Lowest level of a crossing of two quantum wells with 150 meV barriers

In this cross-section the outer rectangles reach to infinity. The inner column is 6 nm wide, and the inner row is 3 nm high.

 1  [2]  3
[4] [5] [6]
 7  [8]  9

Brackets mark the well material, with V = 0 and effective mass m = 0.067. Elsewhere V = 150 meV and m = 0.084. Bound the lowest level E of −∇·c∇ + V in the plane, where c = (38.1/m) meV·nm², and its binding energy below the continuum of the quantum wells. Then bound the probabilities of some well-occupied rectangles.

Bounds, including those on the binding energy and probabilities, are rounded outwards (lower ones down, upper ones up). Gaps, binding energies and the probabilities' ranges come from the printed bounds.

In meV and nm, c = 568.7 in the well and 453.6 outside. Motion along any one column or row costs at least that line's one-dimensional lowest level ε.

line | well widths | ε ≥
column 1, 4, 7 | 3 nm | 93.3
column 2, 5, 8 | unbounded | 0
column 3, 6, 9 | 3 nm | 93.3
row 1, 2, 3 | 6 nm | 50.7
row 4, 5, 6 | unbounded | 0
row 7, 8, 9 | 6 nm | 50.7

The outermost lines put the continuum's edge between 50.7143 and 50.7144. With ε as the potential along the other axis, and the smaller c throughout, the adiabatic bound is E ≥ 38.4 by columns and 41.0 by rows. Hard walls around a 6 nm strip give E ≤ 568.7×π²/36 ≤ 156.0, too high to show binding.

Hersch's method gives each shared border its own number p, and adds p∫ψ² over that border to the energy on one side and −p∫ψ² on the other, which changes nothing in total. Each rectangle then separates into intervals with these Robin coefficients at their ends (c∂ψ/∂n + pψ = 0), and E is at least the lowest rectangle's level. The table gives each interval's two coefficients and its ground state, with rounded constants and coordinates measured within the rectangle, and adds up the exact levels, each rounded down.

rectangle | x ends: ground state | y ends: ground state | level ≥
1 | (open, −195): exp(0.430x) | (−95, open): exp(−0.209y) | 150 − 83.9 − 19.9 = 46.2
2 | (195, 195): cos(0.290x − 0.87) | (−35, open): exp(−0.0615y) | 47.7 − 2.2 = 45.5
3 | (−195, open): exp(−0.430x) | (−95, open): exp(−0.209y) | 150 − 83.9 − 19.9 = 46.2
4 | (open, −85): exp(0.149x) | (95, 95): cos(0.320y − 0.48) | −12.8 + 58.3 = 45.5
5 | (85, 85): cos(0.208x − 0.62) | (35, 35): cos(0.199y − 0.30) | 24.5 + 22.6 = 47.1
6 | (−85, open): exp(−0.149x) | (95, 95): cos(0.320y − 0.48) | −12.8 + 58.3 = 45.5
7 | (open, −195): exp(0.430x) | (open, −95): exp(0.209y) | 150 − 83.9 − 19.9 = 46.2
8 | (195, 195): cos(0.290x − 0.87) | (open, −35): exp(0.0615y) | 47.7 − 2.2 = 45.5
9 | (−195, open): exp(−0.430x) | (open, −95): exp(0.209y) | 150 − 83.9 − 19.9 = 46.2

Hence E ≥ 45.5, set by rectangles 2, 4, 6 and 8. Subdividing tightens this. Each row below uses the optimal p on its grid for the lower bound, and Rayleigh–Ritz with piecewise biquadratic functions for the upper one. Those end in exponential tails.

parts per inner side | per open side | numbers p | lower | upper | gap/binding | time
1 | 1 | 12 | 45.88 | 50.07 | 135% | 8 ms
2 | 2 | 60 | 47.40 | 48.01 | 20% | 20 ms
4 | 4 | 264 | 47.562 | 47.632 | 2.3% | 30 ms
8 | 8 | 1104 | 47.600 | 47.619 | 0.61% | 0.1 s
16 | 17 | 4900 | 47.6124 | 47.6166 | 0.14% | 0.7 s

It binds by 3.0977 to 3.1020 meV (the table divides by the first), where the adiabatic bound allows 9.8 and the certificate 5.3.

Add a potential ±v where the ground state has probability P. As a trial state it gives E(±v) ≤ E ± vP, so with E ≤ 47.6166, Hersch's lower bounds on E(+v) and E(−v) confine P.

place | v | E(+v) ≥ | E(−v) ≥ | proved range of P | best trial state
2 | 1 | 47.9133 | 47.2598 | 29.6% to 35.7% | 32.6%
5 | 2 | 47.8788 | 47.3116 | 13.1% to 15.3% | 14.2%
1 | 5 | 47.7716 | 47.4173 | 3.1% to 4.0% | 3.5%
4 | 5 | 47.7552 | 47.4345 | 2.7% to 3.7% | 3.2%
the barrier | 5 | 48.2986 | 46.8827 | 13.6% to 14.7% | 14.2%